Masses 1, 4 and 10 with charges 1, 1 and 2 in a 3D trap, at coupling 0.2

In the 3D continuum (ħ = 1), with no exchange symmetry imposed,
H = p₁²/2 + p₂²/8 + p₃²/20 + r₁²/2 + r₂²/2 + r₃² + 0.2/r₁₂ + 0.4/r₁₃ + 0.4/r₂₃.
Bound the lowest energy E.

Final and intermediate bounds are rounded outwards (lower ones down, upper ones up), with their coefficients rounded in the safe direction. Gaps come from the printed bounds.

1. No repulsion. Dropping the positive repulsion leaves independent oscillators, so E ≥ (3/2)(1 + 1/2 + √5/5) ≥ 2.920.

2. Tangents. By convexity in r², g/r ≥ 3g/(2d) − gr²/(2d³):
d = 1.6: 0.2/r₁₂ ≥ 0.1875 − 0.049r₁₂²/2
d = 1.5: 0.4/r₁₃ ≥ 0.4 − 0.119r₁₃²/2
d = 1.2: 0.4/r₂₃ ≥ 0.5 − 0.232r₂₃²/2
The potential is then at least 1.0875 + Σ Kᵢⱼrᵢ·rⱼ/2, with K = [0.832, 0.049, 0.119; 0.049, 0.719, 0.232; 0.119, 0.232, 1.649].

3. A sum of squares. For symmetric B and the mass matrix M, Σ ‖(∇ⱼ + (Br)ⱼ)ψ‖²/(2mⱼ) ≥ 0 says that the kinetic energy plus r·BM⁻¹Br/2 is at least (3/2)Σ Bᵢᵢ/mᵢ. B = [0.9, 0.04, 0.09; 0.04, 1.67, 0.28; 0.09, 0.28, 4.01] leaves
K − BM⁻¹B = [0.02079, −0.00622, −0.00089; −0.00622, 0.012335, −0.00078; −0.00089, −0.00078, 0.01329],
which is diagonally dominant, hence nonnegative. Dropping it, E ≥ 1.0875 + (3/2)(0.9 + 1.67/4 + 4.01/10) ≥ 3.665.

4. A Gaussian trial state. In exp(−r·Cr/20), ⟨pᵢ²⟩ = 0.15Cᵢᵢ, and each Cartesian component has the covariance 5C⁻¹. A component of rᵢⱼ has the variance σ² = 5(C⁻¹ᵢᵢ + C⁻¹ⱼⱼ − 2C⁻¹ᵢⱼ), and ⟨1/rᵢⱼ⟩ = √(2/π)/σ. Take C = [9, 0, 1; 0, 16, 4; 1, 4, 39], whose leading minors are 9, 144, 5456, with C⁻¹ = [608, 4, −16; 4, 350, −36; −16, −36, 144]/5456.
Kinetic energy: 0.075(9 + 16/4 + 39/10) = 1.2675
Trap: (15/2)(608 + 350 + 2·144)/5456 ≤ 1.7128
Repulsion: √(2182.4/π)·(0.2/√950 + 0.4/√784 + 0.4/√566) ≤ 0.9907
So E ≤ 1.2675 + 1.7128 + 0.9907 = 3.971.

Result: 3.665 ≤ E ≤ 3.971. The gap is 29.1% of the trial energy's rise above step 1, 1.051.

Second case. With no exchange symmetry imposed,
H = p₁²/2 + p₂²/8 + p₃²/20 + r₁²/2 + r₂²/2 + r₃² + 0.5/r₁₂ + 1/r₁₃ + 1/r₂₃.

1. No repulsion. As in the last case.

2. Tangents. By convexity in r², g/r ≥ 3g/(2d) − gr²/(2d³):
d = 1.8: 0.5/r₁₂ ≥ 0.4166 − 0.086r₁₂²/2
d = 1.6: 1/r₁₃ ≥ 0.9375 − 0.245r₁₃²/2
d = 1.4: 1/r₂₃ ≥ 1.0714 − 0.365r₂₃²/2
The potential is then at least 2.4255 + Σ Kᵢⱼrᵢ·rⱼ/2, with K = [0.669, 0.086, 0.245; 0.086, 0.549, 0.365; 0.245, 0.365, 1.39].

3. A sum of squares. B = [0.8, 0.07, 0.2; 0.07, 1.42, 0.49; 0.2, 0.49, 3.57] leaves
K − BM⁻¹B = [0.023775, −0.00465, 0.005025; −0.00465, 0.01599, 0.00212; 0.005025, 0.00212, 0.015485],
which is diagonally dominant, hence nonnegative. Dropping it, E ≥ 2.4255 + (3/2)(0.8 + 1.42/4 + 3.57/10) ≥ 4.693.

4. A Gaussian trial state. Take C = [8, 1, 3; 1, 13, 6; 3, 6, 34], whose leading minors are 8, 103, 3133, with C⁻¹ = [406, −16, −33; −16, 263, −45; −33, −45, 103]/3133.
Kinetic energy: 0.075(8 + 13/4 + 34/10) ≤ 1.0988
Trap: (15/2)(406 + 263 + 2·103)/3133 ≤ 2.0947
Repulsion: √(1253.2/π)·(0.5/√701 + 1/√575 + 1/√456) ≤ 2.1454
So E ≤ 1.0988 + 2.0947 + 2.1454 ≤ 5.339.

Result: 4.693 ≤ E ≤ 5.339. The gap is 26.7% of the trial energy's rise above step 1, 2.419.

Third case. With no exchange symmetry imposed,
H = p₁²/2 + p₂²/8 + p₃²/20 + r₁²/2 + r₂²/2 + r₃² + 1/r₁₂ + 2/r₁₃ + 2/r₂₃.

1. No repulsion. As in the last case.

2. Tangents. By convexity in r², g/r ≥ 3g/(2d) − gr²/(2d³):
d = 2: 1/r₁₂ ≥ 0.75 − 0.125r₁₂²/2
d = 1.8: 2/r₁₃ ≥ 1.6666 − 0.343r₁₃²/2
d = 1.6: 2/r₂₃ ≥ 1.875 − 0.489r₂₃²/2
The potential is then at least 4.2916 + Σ Kᵢⱼrᵢ·rⱼ/2, with K = [0.532, 0.125, 0.343; 0.125, 0.386, 0.489; 0.343, 0.489, 1.168].

3. A sum of squares. B = [0.71, 0.1, 0.32; 0.1, 1.1, 0.79; 0.32, 0.79, 3] leaves
K − BM⁻¹B = [0.01516, 0.00122, 0.00005; 0.00122, 0.01109, 0.00275; 0.00005, 0.00275, 0.009575],
which is diagonally dominant, hence nonnegative. Dropping it, E ≥ 4.2916 + (3/2)(0.71 + 1.1/4 + 3/10) ≥ 6.219.

4. A Gaussian trial state. Take C = [7, 1, 4; 1, 11, 8; 4, 8, 29], whose leading minors are 7, 76, 1644, with C⁻¹ = [255, 3, −36; 3, 187, −52; −36, −52, 76]/1644.
Kinetic energy: 0.075(7 + 11/4 + 29/10) ≤ 0.9488
Trap: (15/2)(255 + 187 + 2·76)/1644 ≤ 2.7099
Repulsion: √(657.6/π)·(1/√436 + 2/√403 + 2/√367) ≤ 3.6448
So E ≤ 0.9488 + 2.7099 + 3.6448 ≤ 7.304.

Result: 6.219 ≤ E ≤ 7.304. The gap is 24.7% of the trial energy's rise above step 1, 4.384.